17 particles with the inverse-cube repulsion 1/r³ in a periodic 2D cell

17 identical classical particles lie in a periodic cell of area 17, which is a 1 : 3 rectangle. They and their images interact by v(r) = 1/r³. Enclose e₀, the least value of the energy per particle e.

Bounds, including those on the frustration, are rounded outwards (lower ones down, upper ones up). Gaps come from the printed bounds.

The edges are 2.38, 7.141, and the wave exp(2πik·x) with indices (n₁ n₂) has k² = q/51, where q = 9n₁² + n₂². Take Ewald's split v = s + w with s = ∫ exp(−τr²) τ^(1/2) dτ/Γ(3/2) over τ > π, and let a hat denote the Fourier transform. Then e = b + ½ Σ s(r) + ½ Σ m ŵ(k). The first sum is over a particle's partners and images, averaged over particles, and the second over k ≠ 0, with m = |Σ exp(2πik·x)|²/289. The constant is b = [ŵ(0) − w(0)]/2 = 4.1888. Both sums are nonnegative, so e₀ ≥ 4.188.

A Bravais lattice fits if its reciprocal basis has integer indices with determinant ±17. The best found are:
basis | q | first three r (partners) | ½ Σ s | ½ Σ m ŵ | e, at most
(1 6) (2 −5) | 45, 61 | 0.939 (2), 1.094 (2), 1.268 (2) | 0.217 | 0.134 | 4.540
(2 −3) (1 7) | 45, 58 | 0.939 (2), 1.066 (2), 1.379 (2) | 0.224 | 0.138 | 4.551
(2 −1) (1 8) | 37, 73 | 0.852 (2), 1.196 (2), 1.328 (2) | 0.358 | 0.201 | 4.748
(1 5) (3 −2) | 34, 85 | 0.816 (2), 1.291 (4), 1.633 (2) | 0.4584 | 0.2463 | 4.894
The best of 304 numerical descents is lower by 0.035. A particle's nearest partners average 0.24 at 0.92, 0.24 at 0.94, 0.59 at 0.96–0.98, 0.94 at 1.00–1.03, 1.53 at 1.04–1.08 and 0.82 at 1.09–1.12, and its verified energy gives e₀ ≤ 4.505.

Following Delsarte and Yudin, move a function g(x) = Σ g_k cos(2πk·x)/17 from the first sum to the second. Both stay nonnegative if g lies below s summed over images and g_k ≥ −ŵ(k), and the bound rises by [g₀ − g(0)]/2. Linear programs find g, and Taylor bounds on boxes prove the inequality. Gaps are relative to the 0.316 between b and the upper bound. Unused waves have g_k = 0, so their ½ Σ m ŵ is dropped, which is listed for the best trial on the same scale. The relaxed (dual) optimum can give an unused wave an impossible m ≤ −0.002, and the first with k² < 5.5 is named.
q up to | waves | lower bound | gap | dropped | violated | seconds
16 | 18 | 4.216 | 91% | 38% | m(1 3) = −0.69 | 0.2
34 | 32 | 4.331 | 55% | 37% | m(0 6) = −0.43 | 0.1
52 | 58 | 4.397 | 34% | 9.2% | m(1 8) = −0.086 | 0.3
109 | 118 | 4.467 | 12% | under 0.1% | m(2 9) = −0.086 | 0.4
169 | 182 | 4.470 | 11% | under 0.1% | m(1 13) = −0.056 | 0.7
256 | 270 | 4.471 | 11% | under 0.1% | m(2 15) = −0.043 | 0.97
So 4.471 ≤ e₀ ≤ 4.505.

Some waves of the best certificate, with m averaged over those related by symmetry (uncertified; 0 means zero within the solvers' tolerance):
indices | number | q | k | ŵ | ŵ + g_k | m, relaxed | m, trial
(0 1) | 2 | 1 | 0.140 | 7.80 | 8.82 | 0 | 2×10⁻⁵
(0 2) | 2 | 4 | 0.280 | 4.49 | 5.28 | 0 | 1×10⁻⁶
(0 3) | 2 | 9 | 0.420 | 2.37 | 2.89 | 0 | 6×10⁻⁸
(1 2) | 4 | 13 | 0.505 | 1.54 | 1.85 | 0 | 0.0017
(1 5) | 4 | 34 | 0.816 | 0.236 | 0.185 | 0 | 0.00076
(0 6) | 2 | 36 | 0.840 | 0.200 | 0.182 | 0 | 3×10⁻⁵
(2 0) | 2 | 36 | 0.840 | 0.200 | 0.0870 | 0 | 2×10⁻⁶
(2 1) | 4 | 37 | 0.852 | 0.185 | 0.0754 | 0 | 4×10⁻⁶
(2 2) | 4 | 40 | 0.886 | 0.145 | 0.0451 | 0 | 1×10⁻⁵
(1 6) | 4 | 45 | 0.939 | 0.0982 | 0.0346 | 0 | 0.080
(2 3) | 4 | 45 | 0.939 | 0.0982 | 0.015 | 0 | 0.0017
(0 7) | 2 | 49 | 0.980 | 0.0721 | 0.0332 | 0 | 0.0018
(2 4) | 4 | 52 | 1.010 | 0.0573 | 0 | 0.66 | 0.63
(1 7) | 4 | 58 | 1.066 | 0.0364 | 0 | 0.13 | 0.11
(2 5) | 4 | 61 | 1.094 | 0.0291 | 0 | 0.15 | 0.17
(0 8) | 2 | 64 | 1.120 | 0.0233 | 0 | 0.66 | 0.30
(2 6) | 4 | 72 | 1.188 | 0.0130 | 0.0095 | 0 | 0.0023
(1 8) | 4 | 73 | 1.196 | 0.0121 | 0.0080 | 0 | 0.0033
(0 9) | 2 | 81 | 1.260 | 0.00679 | 0 | 0.16 | 0.32
(3 0) | 2 | 81 | 1.260 | 0.00679 | 0.00080 | 0 | 1×10⁻⁶
(3 1) | 4 | 82 | 1.268 | 0.00632 | 0.00039 | 0 | 0.00097
Over all waves, and from unrounded values, the trial's ½ Σ (ŵ + g_k) m is 56% of the gap, with 19% from (1 2), and its pairs' s − g is the rest.

The infinite triangular crystal has e = 4.4464. This cell provably frustrates it, by between 0.024 and 0.059 per particle.